A moment hierarchy for spins 5/2 on a 10-site fragment of the body-centred cubic lattice

All 10 sites have spin s = 5/2. H = Σ J Sᵢ·Sⱼ over 16 bonds:
J = 1 on 1–3, 1–4, 2–3, 2–4, 3–5, 3–6, 3–7, 3–8, 4–7, 4–8, 5–9, 6–9, 7–9, 7–10, 8–9, 8–10
It has 6.0×10⁷ states and 16 site symmetries. Enclose its ground-state energy E₀.

Bounds are rounded outwards (lower ones down, upper ones up). Gaps and percentages come from the printed bounds.

Luttinger–Tisza. As a matrix, J + diag(μ) ⪰ 0 for μ = 2 on {1,2,5,6,10}, 6 on {3} and 4 on {4,7,8,9}. Then H + ½Σ μSᵢ² is a sum of squares, and E₀ ≥ −½Σ μ s(s+1) = −½(5×2×8.75 + 6×8.75 + 4×4×8.75) ≥ −140.00. With s² instead, unentangled states have ⟨H⟩ ≥ −100.00.

Or split H into solvable pieces and their symmetry images, and add up the minima. S(A) sums the spins on the sites A:
  S₃·S(1,2,5,6,7,8) ≥ −(5/2)×(15 + 1) = −40
  S₄·S(1,2,7,8) ≥ −(5/2)×(10 + 1) = −27.5; likewise S₉·S(5,6,7,8)
  S₁₀·S(7,8) ≥ −(5/2)×(5 + 1) = −15
So E₀ ≥ −40 − 2×27.5 − 15 = −110. Luttinger–Tisza's optimum would make S₃·S(1,2,5,6,7,8) ≈ −52, below its minimum.

From above, couple spins of sizes a and b to c (a ⊗ b → c), step by step. In a coupled state Sᵢ acts as gᵢS(A) (projection theorem), with g = 1 at first. Joining A to B adds the energy K times the product S(A)·S(B), where K = Σ J gᵢgⱼ over the bonds between them:
  Align S(1,2,7,8) to 10: g = 1/4.
  Align S(3,9,10) to 15/2: g = 1/3.
  Align S(5,6) to 5: g = 1/2.
  S(1,2,7,8) with S₄, 10 ⊗ 5/2 → 15/2: product (63.75 − 110 − 8.75)/2 = −27.5, K = 4×1×(1/4) = 1, energy −27.5; g scales by (110 − 27.5)/63.75 = 22/17 and −5/17.
  S(1,2,4,7,8) with S(5,6), 15/2 ⊗ 5 → 25/2: product (168.75 − 63.75 − 30)/2 = 37.5, K = 0, energy 0; g scales by (63.75 + 37.5)/168.75 = 3/5 and 2/5.
  S(1,2,4…8) with S(3,9,10), 25/2 ⊗ 15/2 → 5: product (30 − 168.75 − 63.75)/2 = −101.25, K = 8×1×(33/170)×(1/3) + 4×1×(1/5)×(1/3) = 40/51, energy −1350/17.
So E₀ ≤ −27.5 − 1350/17 = −3635/34, with S = 5.

Matrix-product states of spin 5 keeping 10, 30 and 100 multiplets (2 s) certify E₀ ≤ −108.18, −108.2087 and −108.2087. From below, minimize ⟨H⟩ over moments that obey ⟨O†O⟩ ≥ 0 for O in a growing span of operators, and two commutator conditions that any ground state meets. Quadratics are Sᵢ·Sⱼ, Sᵢ×Sⱼ and the symmetric traceless tensors SᵢᵃSⱼᵇ (also with i = j). Gaps are relative to the best trial energy, −108.2087:
  the identity and the 10 spins, which is Luttinger–Tisza with the best μ (15 moments, <0.1 s): E₀ ≥ −140.00, gap 29%
  + quadratics on the 16 bonds (100 moments, <0.1 s): E₀ ≥ −109.44, gap 1.1%
  + quadratics on 37 pairs within distance 2 (209 moments, 0.2 s): E₀ ≥ −108.279, gap 0.065%
  + quadratics on all 45 pairs (216 moments, 0.2 s): E₀ ≥ −108.254, gap 0.042%
  + ⟨[H, Sᵢ·Sⱼ×Sₖ]⟩ = 0 (216 moments, 0.1 s): E₀ ≥ −108.250, gap 0.038%
  + ⟨[O†, [H, O]]⟩ ≥ 0 (216 moments, 0.6 s): E₀ ≥ −108.241, gap 0.030%
  + Sᵢ(Sⱼ·Sₖ) and Sᵢ·Sⱼ×Sₖ on connected sites (1015 moments, 2 s): E₀ ≥ −108.2092, gap <0.001%
So −10.82092 ≤ E₀/10 ≤ −10.82087. Entanglement gains at least −100 + 108.2087 = 8.2087, and the enclosure's width, 0.0005, is 0.0061% of that.

The quadratics gain 31.746 in reaching −108.254. That bound falls to −110.70 (8% of the gain lost) without Sᵢ·Sⱼ, falls to −130.03 (69% of the gain lost) without Sᵢ×Sⱼ and barely changes without the tensors.

Uncertified mean ⟨Sᵢ·Sⱼ⟩ in the last relaxation (trial state in brackets), for 26 of the 45 pairs:
  distance 1: −6.66 (−6.66) on 4 pairs like 1–3, −6.96 (−6.96) on 4 pairs like 1–4, −6.50 (−6.50) on 2 pairs like 3–7, −6.64 (−6.64) on 4 pairs like 4–7, −7.08 (−7.08) on 2 pairs like 7–10
  distance 2: 6.25 (6.25) on 2 pairs like 1–2, 6.08 (6.08) on 4 pairs like 1–5
  distance 3: −5.99 (−5.99) on 4 pairs like 1–9
The pieces' gap of 1.7% arises as the trial state's unrounded correlations give S₃·S(1,2,5,6,7,8) ≈ −39.67 against −40, S₄·S(1,2,7,8) ≈ −27.19 against −27.5 and S₁₀·S(7,8) ≈ −14.17 against −15.

With ⟨H⟩ at most the trial energy, quadratics and commutators certify that in any ground state ⟨Sᵢ·Sⱼ⟩, averaged over the 2 pairs like 3–7, is in [−6.52, −6.48], below the unentangled limit −6.25. Likewise 29.9 ≤ S(S+1) ≤ 30.3, so the total spin is 5. As no loop is frustrated, Lieb–Mattis agrees.